Classical spins with Kitaev terms on the fcc lattice, with J₁ and K₁

The infinite fcc lattice consists of the integer points (x, y, z) with x + y + z even, with metric R² = x² + y² + z². Each site has a classical unit vector S in three dimensions, and each pair of class 1 has the energy J₁ S·S′ + K₁ S_γS′_γ. For the separation (x, y, z) from S to S′, n is the shortest integer vector along it, and γ is the axis on which n vanishes.

class | R² | example | pairs per site
1 | 2 | (0,0,0) to (1,1,0) | 6

Bound the ground-state energy per site, E₀, for (J₁, K₁) = (−1, 2), (3, 4), (4, 5) and (1, −3).

Lower bounds given as decimals are rounded down. Gaps come from the printed bounds.

The Luttinger–Tisza method relaxes |S| = 1 on every site to ⟨|S|²⟩ = 1 on average. The energy is then a quadratic form in Fourier modes, so E₀ ≥ min λ(k), where λ is the lowest eigenvalue of Λ = ½ Σ M e^(ik·r), summed over the separations r, with M the matrix of a bond S·MS′. Here k·r = ux + vy + wz. The nonzero upper entries are
Λ(x,x) = 2J₁(cos u cos v + cos u cos w + cos v cos w) + 2K₁ cos v cos w
Λ(y,y) = 2J₁(cos u cos v + cos u cos w + cos v cos w) + 2K₁ cos u cos w
Λ(z,z) = 2J₁(cos u cos v + cos u cos w + cos v cos w) + 2K₁ cos u cos v

Symmetric points of the zone, with some exact eigenvalues, are:
k₁ = (0°, 0°, 0°): 6J₁ + 2K₁ (×3)
k₂ = (180°, 0°, 0°): −2J₁ − 2K₁ (×2), 2K₁ − 2J₁
k₃ = (180°, 90°, 0°): −2J₁ − 2K₁, −2J₁ (×2)
k₄ = (90°, 90°, 90°): 0 (×3)

For (−1, 2), the largest singular value of M is 1 in class 1, so term by term E₀ ≥ −6·1 = −6.
In floating point, λ = −2, −2, −2, 0 at the symmetric points. The least found is −2, at k₁, k₂ and k₃. A grid of N steps along each reciprocal period misses at most B(2π/N)²/8, where B sums bounds on Λ's second derivatives in those phases. With B = 9, the grids N = 8, 64, 256 (refined only where needed, in interval arithmetic) each have the least λ = −2, and so prove E₀ ≥ −2.70, −2.011, −2.0007, in 5 s.
Parallel spins along (0,1,0) have energies per site, coupling by coupling, of (−6, 4) and E = −2. So −2.0007 ≤ E₀ ≤ −2. Relative to the size of the upper bound, the gaps were 200% (terms) and 0.035% (Luttinger–Tisza, all from the grid and rounding).

For (3, 4), the largest singular value of M is 7 in class 1, so term by term E₀ ≥ −6·7 = −42.
Here λ = 26, −14, −14, 0 at the symmetric points. The least found is −14, at k₂ and k₃. With B = 39, the grids N = 8, 64, 1024 each have the least λ = −14, and so prove E₀ ≥ −17.1, −14.047, −14.0002, in 6 s.
Collinear spins with periods (1,0,1), (1,0,−1), (0,2,0), pointing along [−1,0,0] at (0,0,0); [1,0,0] at (1,1,0), have energies (−6, −8) and E = −14. So −14.0002 ≤ E₀ ≤ −14. The gaps were 200% (terms) and 0.0014% (Luttinger–Tisza, all from the grid and rounding).

For (4, 5), the largest singular value of M is 9 in class 1, so term by term E₀ ≥ −6·9 = −54.
Here λ = 34, −18, −18, 0 at the symmetric points. The least found is −18, at k₂ and k₃. With B = 51, the grids N = 8, 64, 1024 each have the least λ = −18, and so prove E₀ ≥ −22.0, −18.062, −18.0003, in 6 s.
Collinear spins with periods (1,0,1), (1,0,−1), (0,2,0), pointing along [0,0,1] at (0,0,0); [0,0,−1] at (1,1,0), have energies (−8, −10) and E = −18. So −18.0003 ≤ E₀ ≤ −18. The gaps were 200% (terms) and 0.0017% (Luttinger–Tisza, all from the grid and rounding).

For (1, −3), the largest singular value of M is 2 in class 1, so term by term E₀ ≥ −6·2 = −12.
Here λ = 0, −8, −2, 0 at the symmetric points. The least found is −8, at k₂. With B = 12, the grids N = 8, 64, 8192 each have the least λ = −8, and so prove E₀ ≥ −8.93, −8.015, −8.0001.
Collinear spins with periods (1,0,1), (1,0,−1), (0,2,0), pointing along [0,1,0] at (0,0,0); [0,−1,0] at (1,1,0), have energies (−2, −6) and E = −8. So −8.0001 ≤ E₀ ≤ −8. The gaps were 50% (terms) and 0.0013% (Luttinger–Tisza, all from the grid and rounding).